Handy–Bessis bounds for the well exp(x) + 0.5 exp(−x) + 0.5 exp(−2x)

A particle on the whole line has H = ½p² + V, with V = exp(x) + 0.5 exp(−x) + 0.5 exp(−2x) and ħ = m = 1. Bound the lowest level, E₀.

Bounds, including derived ones, are rounded outwards (lower ones down, upper ones up). Widths and widening factors come from the printed numbers.

In z = eˣ the potential is z + 0.5z⁻¹ + 0.5z⁻², and a prime is d/dx = z d/dz. The lowest state has no node, so μₜ = ∫zᵗψ dx are the moments of a positive measure. For a test function h, (H − E)h = R with
  R = −0.5h″ + (z + 0.5z⁻¹ + 0.5z⁻² − E)h.
At E = E₀, ∫Rψ dx = 0. Taking h = zᵗ for any integer t gives
  μₜ₊₁ − [0.5t² + E]μₜ + 0.5μₜ₋₁ + 0.5μₜ₋₂ = 0
With μ₀ = 1, in terms of E, μ₁ and μ₋₁,
  μ₋₂ = 2E − 2μ₁ − μ₋₁
  μ₋₃ = −2 − 2E + 2μ₁ + 2μ₋₁ + 2Eμ₋₁
  μ₂ = −0.5 + 0.5μ₁ + Eμ₁ − 0.5μ₋₁
  μ₋₄ = 2 + 10E + 4E² − 10μ₁ − 4Eμ₁ − 8μ₋₁ − 4Eμ₋₁

Their Hankel matrix must be positive, also when weighted by z. Where that fails, some h has R > 0, which the integral above forbids at E₀. At E = 2.4,
  h = z³ + 3000z² − 32000z + 129000 − 62000z⁻¹ + 10000z⁻²
  h″ = 9z³ + 12000z² − 32000z − 62000z⁻¹ + 40000z⁻²
  R = z⁴ + 2993.1z³ − 45199.5z² + 223300.5z − 386100 + 238300z⁻¹ − 10500z⁻² − 26000z⁻³ + 5000z⁻⁴
R is positive for z > 0, with minimum 510 at z ≈ 1.16. As h > 0 too, the local energy E + R/h exceeds E, and E₀ > 2.4 (Barta).
At E = 2.4,
  h = z⁴ + 2000z² − 21000z + 83000 − 37000z⁻¹ + 5000z⁻² + 200z⁻³
  h″ = 16z⁴ + 8000z² − 21000z − 37000z⁻¹ + 20000z⁻² + 1800z⁻³
  R = z⁵ − 10.4z⁴ + 2000.5z³ − 29799.5z² + 144900z − 245700 + 143300z⁻¹ + 1200z⁻² − 17380z⁻³ + 2600z⁻⁴ + 100z⁻⁵
R is positive for z > 0, with minimum 160 at z ≈ 1.17. Also h > 0, so E₀ > 2.4.
At E = 5,
  h = z⁴ + 5000z³ − 140000z² + 1500000z − 5200000 + 2900000z⁻¹ − 600000z⁻² + 50000z⁻³
  h″ = 16z⁴ + 45000z³ − 560000z² + 1500000z + 2900000z⁻¹ − 2400000z⁻² + 450000z⁻³
  R = z⁵ + 4987z⁴ − 187499.5z³ + 2482500.5z² − 13517500z + 29580000 − 18400000z⁻¹ + 3100000z⁻² + 675000z⁻³ − 275000z⁻⁴ + 25000z⁻⁵
R is positive for z > 0, with minimum 48000 at z ≈ 4.38. Here h changes sign at z ≈ 0.319 and 5.05. Kept only where h < 0, so that hR < 0, the test function is a trial state of energy below E, so E₀ < 5.
The table has the best bounds found as more moments are used, each with an exactly checked h. Diagonalization guides the search for E. The interval's width is relative to the first excitation energy, E₁ − E₀ ≈ 1.93.

moments | matrix size | E₀ | width | seconds
z⁻² to z² | 3 | ≥ 1.95 | — | 0.03
z⁻³ to z³ | 4 | ≥ 2.08 | — | 0.03
z⁻⁴ to z⁴ | 5 | ≥ 2.43 | — | 0.03
z⁻⁵ to z⁵ | 6 | [2.54, 4.27] | 0.90 | 0.05
z⁻⁶ to z⁶ | 7 | [2.65, 3.36] | 0.37 | 0.05
z⁻⁷ to z⁷ | 8 | [2.73, 3.28] | 0.28 | 0.06
z⁻⁸ to z⁸ | 9 | [2.75, 3.07] | 0.17 | 0.08
z⁻¹⁰ to z¹⁰ | 11 | [2.80, 2.98] | 0.093 | 0.1
z⁻¹² to z¹² | 13 | [2.841, 2.932] | 0.047 | 0.2
z⁻¹⁴ to z¹⁴ | 15 | [2.865, 2.912] | 0.024 | 0.2
z⁻¹⁶ to z¹⁶ | 17 | [2.877, 2.902] | 0.013 | 0.3

With moments from z⁻¹⁰ to z¹⁰: leaving out the matrix weighted by z widens the interval to [2.45, 9.63], by a factor of 40.

Let E* be the lowest level for V = exp(x) + 0.25 exp(−x) + 0.5 exp(−2x). With test functions h,
  R = −0.5h″ + (z + 0.25z⁻¹ + 0.5z⁻² − E)h
  μₜ₊₁ − [0.5t² + E]μₜ + 0.25μₜ₋₁ + 0.5μₜ₋₂ = 0
  μ₋₂ = 2E − 2μ₁ − 0.5μ₋₁
  μ₋₃ = −2 − E + μ₁ + 1.25μ₋₁ + 2Eμ₋₁
  μ₂ = −0.25 + 0.5μ₁ + Eμ₁ − 0.5μ₋₁
At E = 2.16,
  h = z³ + 2000z² − 18000z + 65500 − 28000z⁻¹ + 4000z⁻²
  h″ = 9z³ + 8000z² − 18000z − 28000z⁻¹ + 16000z⁻²
  R = z⁴ + 1993.34z³ − 26319.75z² + 113880.5z − 172980 + 85855z⁻¹ + 9110z⁻² − 13000z⁻³ + 2000z⁻⁴
R is positive for z > 0, with minimum 270 at z ≈ 1.10. Also h > 0, so E* > 2.16.
At E = 5,
  h = z⁴ + 4000z³ − 100000z² + 1000000z − 3400000 + 2000000z⁻¹ − 400000z⁻² + 30000z⁻³
  h″ = 16z⁴ + 36000z³ − 400000z² + 1000000z + 2000000z⁻¹ − 1600000z⁻² + 270000z⁻³
  R = z⁵ + 3987z⁴ − 137999.75z³ + 1701000.5z² − 8923000z + 19200000 − 11750000z⁻¹ + 1630000z⁻² + 615000z⁻³ − 192500z⁻⁴ + 15000z⁻⁵
R is positive for z > 0, with minimum 29000 at z ≈ 4.50. Here h changes sign at z ≈ 0.382 and 5.07, so E* < 5.
Moments from z⁻¹⁶ to z¹⁶ put E* in [2.649, 2.672], and E* − E₀ in [−0.253, −0.205].